Stark shift of 2-methyl-1-buten-3-yne at 120 kV/cm

Treat 2-methyl-1-buten-3-yne (SMILES C#CC(=C)C) as a rigid rotor with principal axes a, b and c, ignoring nuclear spin. Its calculated dipole (B3LYP/def2-SVPD) is 0.43 D along the a axis and 0.26 D along the b axis. With no angular momentum about the field, a state is a function of the field's direction n = (x, y, z) in the frame (a, b, c). In GHz, with its rounded rotational constants, a coupling of 0.5034 per D·kV/cm and L = −i n×∇ on the unit sphere,

H = 9.3 L_x² + 3.98 L_y² + 2.84 L_z² − 26x − 15.7y.

Bound its lowest eigenvalue E, and how well 120 kV/cm orients the dipole. All claims are about this model, not about experiment.

Bounds, including derived ones and any figure marked "at least", are rounded outwards (lower ones down, upper ones up), and the field term's minimum is rounded down. Gaps and percentages come from the printed bounds.

The field term alone gives E ≥ −30.3726. To use the kinetic energy, take Barta's bound E ≥ min Hψ/ψ with ψ = exp(k·n). The linear part of this local energy is (6.82k_x − 26)x + (12.14k_y − 15.7)y, when k_z = 0, and the rest is −9.3(n×k)_x² − 3.98(n×k)_y² − 2.84(n×k)_z². Cancelling the linear part, with k ≈ (3.81, 1.29, 0), proves E ≥ −73.4, worse than before. The better choice k = (1.4, 0.64, 0) has

Hψ/ψ ≈ −16.452x − 7.93y − 1.163x² + 5.089xy − 5.566y² − 11.61z².

Add 11.62(x² + y² + z² − 1), which is zero, and complete the squares:

10.46(x + 0.2433y − 0.7867)² + 5.434(y − 0.3613)² + 0.00992z² − 18.801.

Done in exact fractions, this gives E ≥ −18.81.

From above, k = (1.8, 0.8, 0) has |⟨n⟩| = coth 2|k| − 1/(2|k|) = 0.7469209, with |k| = 1.969772, and energy (0.7469209/1.969772)(3.41·1.8² + 6.07·0.8² − 26·1.8 − 15.7·0.8). Hence E ≤ −16.846.

For a convergent ladder, keep the spherical harmonics up to J, and within the rest replace the field term by its minimum, about −30.3726. That lowers H and leaves only shell J + 1 coupled; higher shells lie above 2.84(J + 2)(J + 3) − 30.3726. At J = 0 the coupled levels solve E = −26²/[3(−23.55 − E)] − 15.7²/[3(−18.23 − E)], the rest of shell 1 lies at −17.09, and the bound is the least of all these.

J | lower | Ritz (upper) | gap/|E| | time
0 | −33 | 0 | 195% | 4 ms
1 | −22.5 | −13.9 | 51% | 5 ms
2 | −17.26 | −16.63 | 3.7% | 4 ms
3 | −16.943 | −16.920 | 0.14% | 5 ms
4 | −16.93488 | −16.93447 | 0.0024% | 7 ms
5 | −16.934780 | −16.934774 | 3.5×10⁻⁵% | 8 ms
6 | −16.934779 | −16.934778 | 5.9×10⁻⁶% | 10 ms

So the exponentials miss E by 11% from below and 0.52% from above, and the ladder passes them at J = 2 and J = 3. Second-order perturbation theory, −(26²/6.82 + 15.7²/12.14)/3 = −39.8, is too low by at least 22. Harmonic libration about the field, with quanta 13.13 and 18.11, gives half their sum less 30.3726, or −14.75, too high by at least 2.1. Taken alone, the dipole along a gives [−14.467, −14.466] and the dipole along b gives [−5.2622, −5.2621]; their sum is too low by at least 2.7.

E is concave in the field, and its slope against the relative field is −√(26² + 15.7²)⟨cos⟩, for the angle between dipole and field. At 118.8 and 121.2 kV/cm it is at least −16.70989 and −17.16008, against at most −16.93477 midway. So (−16.70989 + 16.93477)/0.01 ≤ √(26² + 15.7²)⟨cos⟩ ≤ (−16.93477 + 17.16008)/0.01, and for 2-methyl-1-buten-3-yne ⟨cos⟩ lies in [0.7404, 0.7419]. The last Ritz state has ⟨n⟩ = (0.682, 0.305, 0), uncertified, for a dipole along (0.856, 0.517, 0). The next eigenvalue of this H, 6.82 above E without a field, lies in [−0.0554761, −0.0554749] by the last row's matrices, which is 16.8793 to 16.8794 above it.

Gaps and ratios use the printed bounds unless stated. Intermediate decimals and uncertified values are each rounded from full precision. The comparisons with E use the table's best bounds, which are tighter than the worked exponentials'.